Stability against breakup of d π⁺ π⁻ μ⁻

Four point charges move in continuous three-dimensional space, with H = Σ pᵢ²/2mᵢ + Σᵢ<ⱼ qᵢqⱼ/rᵢⱼ and ħ = 1. Particles 1 to 4 are d, π⁺, π⁻, μ⁻, with charges +1, +1, −1, −1 and masses 17.75, 1.321, 1.321, 1 in muon masses, so that energies are in muonic hartree. Only Coulomb forces act, and nothing decays. E is the bottom of the spectrum, at zero total momentum. Labels such as 13 name groups of particles. Is there a bound state, and by how much?

All bounds are rounded outwards (lower ones down, upper ones up), with T and the required −V rounded up. Percentages come from the printed numbers and, except the first trial function's, are rounded down.

By the HVZ theorem the continuum starts at the lowest breakup into two fragments. A trial energy proves binding only against lower bounds on those. A fragment with no attraction counts as 0, and a pair with attraction −g/r and ν = 1/mᵢ + 1/mⱼ has −g²/(2ν). Triples are bounded below by a verified local energy (Barta) or by their pairs. Upper bounds come from Gaussians or from their own breakups. Rounded outwards:
13 (d π⁻): g = 1, ν = 1/17.75 + 1/1.321, energy [−0.61475, −0.61474]
14 (d μ⁻): g = 1, ν = 1/17.75 + 1, energy [−0.47334, −0.47333]
23 (π⁺ π⁻): g = 1, ν = 1/1.321 + 1/1.321, energy −0.33025
24 (π⁺ μ⁻): g = 1, ν = 1/1.321 + 1, energy [−0.28458, −0.28457]
123 (d π⁺ π⁻): [−0.61561, −0.61474], not shown to be below its pair 13
124 (d π⁺ μ⁻): [−0.47412, −0.47333], not shown to be below its pair 14
134 (d π⁻ μ⁻): [−0.61582, −0.61474], not shown to be below its pair 13
234 (π⁺ π⁻ μ⁻): [−0.33297, −0.33100], at least 0.22% below its pair 23

The breakups are:
fragments | their charges | energy
13 + 24 | 0, 0 | [−0.89933, −0.89931]
14 + 23 | 0, 0 | [−0.80359, −0.80358]
134 + 2 | −1, +1 | [−0.61582, −0.61474]
123 + 4 | +1, −1 | [−0.61561, −0.61474]
124 + 3 | +1, −1 | [−0.47412, −0.47333]
234 + 1 | −1, +1 | [−0.33297, −0.33100]
12 + 34 | +2, −2 | 0
The lowest is 13 + 24.

A first trial function is exp(−Σ aᵢⱼrᵢⱼ²), with a₁₃ = 0.43, a₁₄ = 0.0017, a₂₃ = 8.3×10⁻⁴, a₂₄ = 0.091 and the rest zero. Its kinetic energy is (3/2)Σaν ≈ (3/2)(0.43 × 0.8133 + 0.0017 × 1.056 + 8.3×10⁻⁴ × 1.514 + 0.091 × 1.757) ≈ 0.769. Each ⟨1/r⟩ is √(8/(πΩ)), where Ω is the pair's resistance in a network of conductances aᵢⱼ: Ω₁₂ = 400.4, Ω₁₃ = 2.323, Ω₁₄ = 396.7, Ω₂₃ = 401.2, Ω₂₄ = 10.92, Ω₃₄ = 397.5. The potential energy is 0.07975 − 1.047 − 0.08012 − 0.07967 − 0.4829 + 0.08004 ≈ −1.530. The total, about −0.761, is 15% short of −0.89933.

Sums of such Gaussians, with every aᵢⱼ locally optimized as a random search adds terms, under a growing cap on their widths, give in ball arithmetic the upper bounds U. Margins are relative, and rounded down.
Gaussians | U | margin below −0.89933 | seconds
1 | −0.760 | −15.5% | 0.06
3 | −0.868 | −3.49% | 0.2
8 | −0.895 | −0.482% | 0.6
20 | −0.89850 | −0.0923% | 1.4
60 | −0.90662 | 0.810% | 3.0
200 | −0.90744 | 0.901% | 12
With one Gaussian, this search didn't improve on the function above.

U first passes −0.89933 with 60 Gaussians. The system is bound, by at least 0.00811. A separate splitting of H into triples gives E ≥ −1.0270, so the binding energy is at most 0.128.

In the last trial state (⟨1/r⟩ is rounded so as to raise the energy, and ⟨r⟩ is uncertified):
pairs | qᵢqⱼ | ⟨1/r⟩ | ⟨r⟩ | ⟨r⟩ of the pair alone
12 | +1 | 0.32789 | 4.32 | –
13 | −1 | 1.1130 | 1.42 | 1.22
14 | −1 | 0.45165 | 4.03 | 1.58
23 | −1 | 0.36963 | 4.33 | 2.27
24 | −1 | 0.53984 | 2.74 | 2.64
34 | +1 | 0.33143 | 4.42 | –
Its potential energy is thus V ≤ −1.8148, and its kinetic energy is found to be T ≤ 0.76187/m₁ + 0.18510/m₂ + 0.66227/m₃ + 0.22307/m₄. For other masses the same state, best dilated, gives E ≤ −V²/(4T). That proves binding if it's below each breakup whose fragments don't have opposite charges, since a 1/r tail binds any that do. For example:
change | T | E ≤ | those breakups ≥ | verdict
m₁ × 0.8 | 0.91819 | −0.8967 | −0.8889 (13 + 24) | bound
m₁ × 1.25 | 0.89887 | −0.9160 | −0.9080 (13 + 24) | bound
m₂ × 0.8 | 0.94249 | −0.8736 | −0.8717 (13 + 24) | bound
m₂ × 1.25 | 0.87943 | −0.9362 | −0.9262 (13 + 24) | bound
m₃ × 0.8 | 1.0328 | −0.7972 | −0.7833 (13 + 24) | bound
m₃ × 1.25 | 0.80719 | −1.0200 | −1.0400 (13 + 24) | undecided
m₄ × 0.8 | 0.96323 | −0.8548 | −0.8639 (13 + 24) | undecided
m₄ × 1.25 | 0.86284 | −0.9542 | −0.9359 (13 + 24) | bound
At the original masses it's enough that −V ≥ 1.8068 > √(4 × 0.90746 × 0.89933). The repulsions add up to at most 0.6594 and can only raise thresholds, so they could all be 1.2% stronger.

Suppose that only one level of the trial state's symmetry lay below ρ = −0.89933, which isn't proved. With the state's variance of 0.0328 and ρ − U ≥ 0.00811, Temple's inequality would give E ≥ −0.907440 − 0.0328/0.00811 ≥ −4.96, no better than −1.0270. A further calculation, which weights the residual by the inverse kinetic energy (Lehmann and Goerisch), would give −0.9184. Without the hypothesis, this shows only that some level lies between that value and ρ.